A bound from hypervirial identities for a Coulomb-plus-quartic potential in two dimensions

(a) A particle in two dimensions has H = −∇² + V with V = r⁴/2 − 10/r (ħ²/2m = 1). E₀ is its lowest energy with angular momentum ℓ = 3. Bound E₀ from below using only the relations between the moments of an eigenstate.
(b) As in (a), with V = r⁴ − 10/r.
(c) As in (a), with V = 9r⁴ − 10/r.

Bounds are rounded outwards (lower ones down, upper ones up). Gaps and percentages come from the rounded numbers as printed.

(a) Writing ψ = r³e^(3iθ)f(r) makes f a radial function in 8 dimensions, with ∇²f = f″ + 7f′/r and weight r⁷.

In an eigenstate the commutator of H with rⁿ⁺¹ d/dr averages to zero. Eliminating f′² by the equation of motion leaves E⟨rⁿ⟩ = ⟨rⁿV + rⁿ⁺¹V′/(2n + 2)⟩ − (n(n − 6)(n + 6)/(4(n + 1)))⟨rⁿ⁻²⟩. A combination of these reads E⟨w⟩ = ⟨wU⟩, and if its weight w(r) is positive then E ≥ inf U.

Here
  n = 1: E⟨r⟩ = ⟨r⁵ − 15/2 + 35/(8r)⟩
The weight w = r gives wU = r⁵ − 15/2 + 35/(8r), and
  r²(U + 3) = r⁶ + 3r² − 15r/2 + 35/8 = r(r − 1)²(r³ + 2r² + 3r + 4) + 8(r − 23/32)² + 31/128 ≥ 0
so E₀ ≥ −3.

Upper bound. The mean energy of any trial state is at least E₀. The state f = e^(−a²r²/2) has ⟨rⁿ⁺²⟩/⟨rⁿ⟩ = (n + 8)/(2a²) and ⟨r⟩ = 35√π/(32a), and kinetic energy 4a². So ⟨H⟩ = 4a² + 10/a⁴ − 25√π·a/8, which has a minimum near a = 1.46, and a = 3/2 gives E₀ ≤ 9 + 160/81 − 75√π/16 = 889/81 − 75√π/16 < 2.67.

So −3.00 ≤ E₀ ≤ 2.67, a gap of 66% of the kinetic energy (8.55). Numerically (uncertified) E₀ ≈ 2.613. On the same scale the lower bound misses it by 66%, and the upper by 0.67%.

(b) Here
  n = 1: E⟨r⟩ = ⟨2r⁵ − 15/2 + 35/(8r)⟩
The weight w = r gives wU = 2r⁵ − 15/2 + 35/(8r), and
  r²(U + 9/5) = 2r⁶ + 9r²/5 − 15r/2 + 35/8 = (r − 5/6)²(2r⁴ + 10r³/3 + 25r²/6 + 125r/27 + 2447/405) + (209/360)(r − 5/9)² ≥ 0
so E₀ ≥ −9/5 = −1.8.

Upper bound. The state f = e^(−a²r²/2) has ⟨rⁿ⁺²⟩/⟨rⁿ⟩ = (n + 8)/(2a²) and ⟨r⟩ = 35√π/(32a), and kinetic energy 4a². So ⟨H⟩ = 4a² + 20/a⁴ − 25√π·a/8, which has a minimum near a = 1.61, and a = 5/3 gives E₀ ≤ 100/9 + 324/125 − 125√π/24 < 4.472.

So −1.800 ≤ E₀ ≤ 4.472, a gap of 60% of the kinetic energy (10.4). Numerically (uncertified) E₀ ≈ 4.4046. On the same scale the lower bound misses it by 60%, and the upper by 0.65%.

(c) Here
  n = 1: E⟨r⟩ = ⟨18r⁵ − 15/2 + 35/(8r)⟩
The weight w = r gives wU = 18r⁵ − 15/2 + 35/(8r), and
  r²(U − 1) = 18r⁶ − r² − 15r/2 + 35/8 = (r − 2/3)²(18r⁴ + 24r³ + 24r² + 64r/3 + 7/9) + 16(r − 1/2)² + r/18 + 19/648 ≥ 0
so E₀ ≥ 1.

Upper bound. The state f = e^(−a²r²/2) has ⟨rⁿ⁺²⟩/⟨rⁿ⟩ = (n + 8)/(2a²) and ⟨r⟩ = 35√π/(32a), and kinetic energy 4a². So ⟨H⟩ = 4a² + 180/a⁴ − 25√π·a/8, which has a minimum near a = 2.25, and a = 9/4 gives E₀ ≤ 81/4 + 5120/729 − 225√π/32 < 14.811.

So 1.000 ≤ E₀ ≤ 14.811, a gap of 68% of the kinetic energy (20.2). Numerically (uncertified) E₀ ≈ 14.7814. On the same scale the lower bound misses it by 68%, and the upper by 0.15%.